Two-photon Rabi model with a Stark term and a Kerr term: fourth level of a sector

A doublet (σz = ±1, σ₊ = σ₋† = |↑⟩⟨↓|) couples to an untruncated oscillator a. In units of a's quantum,
H = a†a + 0.5σz − 0.5σz a†a + 0.02a†²a² + 0.6(a² + a†²)(σ₊ + σ₋).
Enclose the fourth-lowest eigenvalue E among the states that H connects to |0,↑⟩ (no quanta).

Bounds are rounded outwards (lower ones down, upper ones up). Gaps come from the printed numbers.

a²σ₋ annihilates |0,↑⟩, and a†²σ₋ and a†²σ₊ alternately generate |0,↑⟩, |2,↓⟩, |4,↑⟩, |6,↓⟩, |8,↑⟩, …. In this chain d(n) = ⟨n|H|n⟩ and β(n) = ⟨n−1|H|n⟩², counting sites from 0.
|4j,↑⟩: d(2j) = 4j + 0.5 − 0.5(4j) + 0.02(4j)(4j−1) = 0.32j² + 1.92j + 0.5, β(2j) = 0.36(4j)(4j−1).
|4j+2,↓⟩: d(2j+1) = (4j+2) − 0.5 + 0.5(4j+2) + 0.02(4j+2)(4j+1) = 0.32j² + 6.24j + 2.54, β(2j+1) = 0.36(4j+2)(4j+1).
Thus d = 0.5, 2.54, 2.74, 9.1, 5.62, 16.3, 9.14, 24.14, … and β = 0, 0.72, 4.32, 10.8, 20.16, 32.4, 47.52, 65.52, ….

For any weight q > 0, a link can lower the energy by at most qψ(n)² + (β/q)ψ(n−1)², by a completed square. So H ≥ diag R, with R(n) = d(n) − q(n) − β(n+1)/q(n+1) and q(0) = 0. For the tail, q(2j) = 0.5(4j) and q(2j+1) = 4j+2 give
R(2j) = 0.32j² + 1.92j + 0.5 − 0.5(4j) − 0.36(4j+1) = 0.32j² − 1.52j + 0.14,
R(2j+1) = 0.32j² + 6.24j + 2.54 − (4j+2) − 0.72(4j+3) = 0.32j² − 0.64j − 1.62.
Beyond site 18, R(n) ≥ R(20) = 16.94 ≥ x = 1.985, so there the pivots of H − x, eliminated inwards by p(n) = d(n) − x − β(n+1)/p(n+1), are at least q(n). From q(19) = 38, rounding down:
p(18): 41.715 − 506.16/38 → 28.395
p(17): 70.955 − 453.6/28.395 → 54.98
p(16): 34.355 − 403.92/54.98 → 27.008
p(15): 59.915 − 357.12/27.008 → 46.692
p(14): 27.635 − 313.2/46.692 → 20.927
p(13): 49.515 − 272.16/20.927 → 36.509
p(12): 21.555 − 234/36.509 → 15.145
p(11): 39.755 − 198.72/15.145 → 26.633
p(10): 16.115 − 166.32/26.633 → 9.87
p(9): 30.635 − 136.8/9.87 → 16.774
p(8): 11.315 − 110.16/16.774 → 4.747
p(7): 22.155 − 86.4/4.747 → 3.954
p(6): 7.155 − 65.52/3.954 → −9.416
p(5): 14.315 + 47.52/9.416 → 19.361
p(4): 3.635 − 32.4/19.361 → 1.961
p(3): 7.115 − 20.16/1.961 → −3.166
p(2): 0.755 + 10.8/3.166 → 4.166
p(1): 0.555 − 4.32/4.166 → −0.482
p(0): −1.485 + 0.72/0.482 → 0.008
With three negative pivots, Sylvester's law of inertia allows at most three levels below x, so E ≥ 1.985.

Cutting the chain after site 18 can only raise each level (Ritz). At x = 1.987, rounding up:
p(18): 41.713 → 41.713
p(17): 70.953 − 453.6/41.713 → 60.079
p(16): 34.353 − 403.92/60.079 → 27.63
p(15): 59.913 − 357.12/27.63 → 46.988
p(14): 27.633 − 313.2/46.988 → 20.968
p(13): 49.513 − 272.16/20.968 → 36.534
p(12): 21.553 − 234/36.534 → 15.149
p(11): 39.753 − 198.72/15.149 → 26.636
p(10): 16.113 − 166.32/26.636 → 9.869
p(9): 30.633 − 136.8/9.869 → 16.772
p(8): 11.313 − 110.16/16.772 → 4.745
p(7): 22.153 − 86.4/4.745 → 3.945
p(6): 7.153 − 65.52/3.945 → −9.455
p(5): 14.313 + 47.52/9.455 → 19.339
p(4): 3.633 − 32.4/19.339 → 1.958
p(3): 7.113 − 20.16/1.958 → −3.183
p(2): 0.753 + 10.8/3.183 → 4.147
p(1): 0.553 − 4.32/4.147 → −0.488
p(0): −1.487 + 0.72/0.488 → −0.011
Four are negative, so E < 1.987.

Likewise, with more digits and enough sites to converge, for levels 1 to 5:
level | uncoupled | lower | upper
1 | 0.5 | −1.1071 | −1.1070
2 | 2.54 | −0.0999 | −0.0998
3 | 2.74 | 0.6608 | 0.6609
4 | 5.62 | 1.9859 | 1.9860
5 | 9.1 | 3.9394 | 3.9395
Levels 2 and 3 stay at least 0.760 apart.

Levels 3 to 5 have the mean spacing D ≈ 1.64. Each row is a separate certificate, whose pivots keep more digits than the worked ones.
last site kept | lower (pivots) | upper (chain cut there) | gap/D | time
3 | −1.7 (tail) | 10.6 | 7.5 | 4 ms
6 | −0.82 (tail) | 4.17 | 3.0 | 3 ms
9 | 0.54 (tail) | 2.58 | 1.2 | 3 ms
13 | 1.954 | 2.014 | 0.037 | 4 ms
17 | 1.98563 | 1.98611 | 2.9e-4 | 4 ms
22 | 1.985929728 | 1.985929823 | 5.8e-8 | 5 ms
(tail): set by the least R further out.

The uncertified eigenvector's largest weights are 23% on |8,↑⟩, 17% on |16,↑⟩ and 17% on |2,↓⟩, with ⟨a†a⟩ ≈ 10.6 and ⟨σz⟩ ≈ 0.260.